What does it cost to align the spins of Es³¹⁺?

The einsteinium ion Es³¹⁺ has 68 electrons and a fixed nucleus, with H = Σᵢ(−½∇ᵢ² − 99/rᵢ) + W (continuum, nonrelativistic, atomic units), where W sums 1/rᵢⱼ over 2278 pairs. Bound the lowest energy E(S) at total spin S = 0, 5, 10, 15, 20, 26, 29, 33 and 34, and compare it with the ground state's, E₀.

Bounds, including those on the percentage cost of full polarization, are rounded outwards (lower ones down, upper ones up). Gaps and percentages come from the printed numbers.

The Hartree–Fock determinant [Xe] 4f¹⁴ ¹S gives E₀ ≤ −30135. A multiplet of spin S or more has a component with 34 + S electrons up and 34 − S down, which fill levels separately. Without W, shell n holds n² of each at −4900.5/n²:

S | up, by shell | down, by shell | Σ 1/(2n²) | E(S) ≥
0 | 1 + 4 + 9 + 16 + 4 | 1 + 4 + 9 + 16 + 4 | 104/25 | −40773
5 | 1 + 4 + 9 + 16 + 9 | 1 + 4 + 9 + 15 | 3319/800 | −40662
10 | 1 + 4 + 9 + 16 + 14 | 1 + 4 + 9 + 10 | 1637/400 | −40111
15 | 1 + 4 + 9 + 16 + 19 | 1 + 4 + 9 + 5 | 3229/800 | −39560
20 | 1 + 4 + 9 + 16 + 24 | 1 + 4 + 9 | 199/50 | −39008
26 | 1 + 4 + 9 + 16 + 25 + 5 | 1 + 4 + 3 | 269/72 | −36618
29 | 1 + 4 + 9 + 16 + 25 + 8 | 1 + 4 | 65/18 | −35393
33 | 1 + 4 + 9 + 16 + 25 + 12 | 1 | 19/6 | −31037
34 | 1 + 4 + 9 + 16 + 25 + 13 | 0 | 193/72 | −26273

This already excludes S = 34 for the ground state. Smearing the 68 electrons to Gaussians of width s lowers their repulsion, and their difference from a screening charge (charges q shaped like exp(−r²/a²)) has a positive Coulomb energy. Dropping that square gives Onsager's inequality W ≥ Σᵢu(rᵢ) − D, with u(r) = maxₛ[Σq erf(r/√(a² + s²))/r − 1/(√(2π)s)] and D = ΣΣqq′/√(π(a² + a′²)). That leaves independent electrons, whose lowest levels we add up. In −½∇² − 99/r + u with no condition on the spin, (q, a) = (3.1, 0.019), (12.2, 0.067), (28.5, 0.19), (23.9, 0.4) gives D ≤ 9201.12 and, per electron, the lower bounds 1s² −4365.95, 2s² −803.05, 2p⁶ −782.01, 3s² −234.69, 3p⁶ −223.83, 3d¹⁰ −203.04, 4s² −86.54, 4p⁶ −81.27, 4d¹⁰ −71.28, 4f¹⁴ −57.34, 5s² −41.86, 5p⁶ −39.48, so E₀ ≥ −21369.68 − 9201.12 ≥ −30571.

Refitting the screening for each S, and taking a determinant of that spin, brackets each excitation energy:

S | determinant | E(S) ≤ | E(S) ≥ | E(S) − E₀
0 | [Xe] 4f¹⁴ | −30135 | −30571 | 0 to 436
5 | [Kr] 4d¹⁰ 4f¹³ 5s 5p³ 5d⁵ | −30097 | −30529 | 0 to 474
10 | [Kr] 4d¹⁰ 4f⁸ 5s 5p³ 5d⁵ 5f⁵ | −29958 | −30377 | 0 to 613
15 | [Kr] 4d⁶ 4f⁷ 5s 5p³ 5d⁵ 5f⁷ 5g³ | −29734 | −30138 | 0 to 837
20 | [Ar] 3d¹⁰ 4s 4p³ 4d⁵ 4f⁷ 5s 5p³ 5d⁵ 5f⁷ 5g⁸ | −29433 | −29818 | 317 to 1138
26 | [Ne] 3s² 3p⁵ 3d⁵ 4s 4p³ 4d⁵ 4f⁷ 5s 5p³ 5d⁵ 5f⁷ 5g⁹ 6s 6p³ 6d | −28207 | −28546 | 1589 to 2364
29 | [Ne] 3s 3p³ 3d⁵ 4s 4p³ 4d⁵ 4f⁷ 5s 5p³ 5d⁵ 5f⁷ 5g⁹ 6s 6p³ 6d⁴ | −27492 | −27804 | 2331 to 3079
33 | 1s² 2s 2p³ 3s 3p³ 3d⁵ 4s 4p³ 4d⁵ 4f⁷ 5s 5p³ 5d⁵ 5f⁷ 5g⁹ 6s 6p³ 6d⁵ 6f³ | −24139 | −24381 | 5754 to 6432
34 | 1s 2s 2p³ 3s 3p³ 3d⁵ 4s 4p³ 4d⁵ 4f⁷ 5s 5p³ 5d⁵ 5f⁷ 5g⁹ 6s 6p³ 6d⁵ 6f⁴ | −19667 | −19871 | 10264 to 10904

Here are the certificates for four of these rows. For S = 15, (q, a) = (2.7, 0.018), (10.3, 0.06), (24.1, 0.16), (30.5, 0.45) and D ≤ 8459.77 (the unrounded sum of self-energies near 162, 705, 1448, 825 and cross terms near 501, 456, 206, 1639, 781, 1737). For S = 20, (q, a) = (2.4, 0.017), (8.1, 0.053), (23.5, 0.14), (34, 0.46) and D ≤ 8231.64 (the unrounded sum of self-energies near 135, 494, 1574, 1003 and cross terms near 394, 451, 200, 1435, 671, 1875). For S = 29, (q, a) = (2.6, 0.018), (9.8, 0.059), (19.8, 0.19), (35.1, 0.51) and D ≤ 6855.83 (the unrounded sum of self-energies near 150, 649, 823, 964 and cross terms near 466, 304, 202, 1101, 756, 1441). For S = 34, (q, a) = (2.8, 0.029), (10.8, 0.098), (26.2, 0.27), (28, 0.62) and D ≤ 5761.93 (the unrounded sum of self-energies near 108, 475, 1014, 504 and cross terms near 334, 305, 143, 1112, 544, 1224). Lower bounds on the filled levels:

subshell | S = 15 | S = 20 | S = 29 | S = 34
1s | 1↑ 1↓ −4383.28 | 1↑ 1↓ −4389.84 | 1↑ 1↓ −4444.57 | 1↑ −4555.59
2s | 1↑ 1↓ −819.19 | 1↑ 1↓ −825.31 | 1↑ 1↓ −871.97 | 1↑ −928.75
2p | 3↑ 3↓ −798.29 | 3↑ 3↓ −804.60 | 3↑ 3↓ −853.00 | 3↑ −918.19
3s | 1↑ 1↓ −249.06 | 1↑ 1↓ −253.82 | 1↑ −283.99 | 1↑ −307.81
3p | 3↑ 3↓ −238.42 | 3↑ 3↓ −243.27 | 3↑ −274.99 | 3↑ −301.30
3d | 5↑ 5↓ −218.09 | 5↑ 5↓ −223.19 | 5↑ −258.68 | 5↑ −288.52
4s | 1↑ 1↓ −95.79 | 1↑ −98.68 | 1↑ −112.90 | 1↑ −122.84
4p | 3↑ 3↓ −90.65 | 3↑ −93.61 | 3↑ −108.31 | 3↑ −119.03
4d | 5↑ 1↓ −81.00 | 5↑ −84.14 | 5↑ −99.98 | 5↑ −111.59
4f | 7↑ −68.00 | 7↑ −71.46 | 7↑ −89.31 | 7↑ −100.89
5s | 1↑ −45.37 | 1↑ −46.14 | 1↑ −52.44 | 1↑ −56.66
5p | 3↑ −42.94 | 3↑ −43.71 | 3↑ −50.09 | 3↑ −54.52
5d | 5↑ −38.48 | 5↑ −39.25 | 5↑ −45.80 | 5↑ −50.37
5f | 7↑ −32.72 | 7↑ −33.48 | 7↑ −40.20 | 7↑ −44.45
5g | 3↑ −26.74 | 8↑ −27.53 | 9↑ −33.46 | 9↑ −37.00
6s | empty | empty | 1↑ −29.25 | 1↑ −30.82
6p | empty | empty | 3↑ −28.05 | 3↑ −29.68
6d | empty | empty | 4↑ −25.87 | 5↑ −27.49
6f | empty | empty | empty | 4↑ −24.46

So E(15) ≥ −21677.55 − 8459.77 ≥ −30138, E(20) ≥ −21585.61 − 8231.64 ≥ −29818, E(29) ≥ −20947.47 − 6855.83 ≥ −27804 and E(34) ≥ −14108.70 − 5761.93 ≥ −19871. As −29818 > −30135, every ground state of Es³¹⁺ has S ≤ 19. S = 15 is not excluded: its determinant is 401 above the best one, but its gap is 404. Between neighbouring rows the bounds prove E(20) < E(26), E(26) < E(29), E(29) < E(33) and E(33) < E(34).

Each gap, split by evaluating the steps in the determinant, against its exchange energy X (uncertified):

S | gap | smearing loss | dropped square | the rest | X | gap/X
0 | 436 | 190 | 243 | 3 | 451 | 0.97
5 | 432 | 188 | 241 | 3 | 451 | 0.96
10 | 419 | 182 | 234 | 3 | 444 | 0.94
15 | 404 | 174 | 226 | 4 | 440 | 0.92
20 | 385 | 164 | 217 | 4 | 441 | 0.87
26 | 339 | 143 | 193 | 3 | 417 | 0.81
29 | 312 | 130 | 179 | 3 | 412 | 0.76
33 | 242 | 97 | 143 | 2 | 381 | 0.64
34 | 204 | 75 | 127 | 2 | 356 | 0.57

From S = 0 to 34 the antiparallel pairs, which no Fermi hole keeps apart, go from 1156 to 0, and the smearing loss from 42% to 21% of X. Full polarization costs between 34.0% and 35.7% of the total binding energy.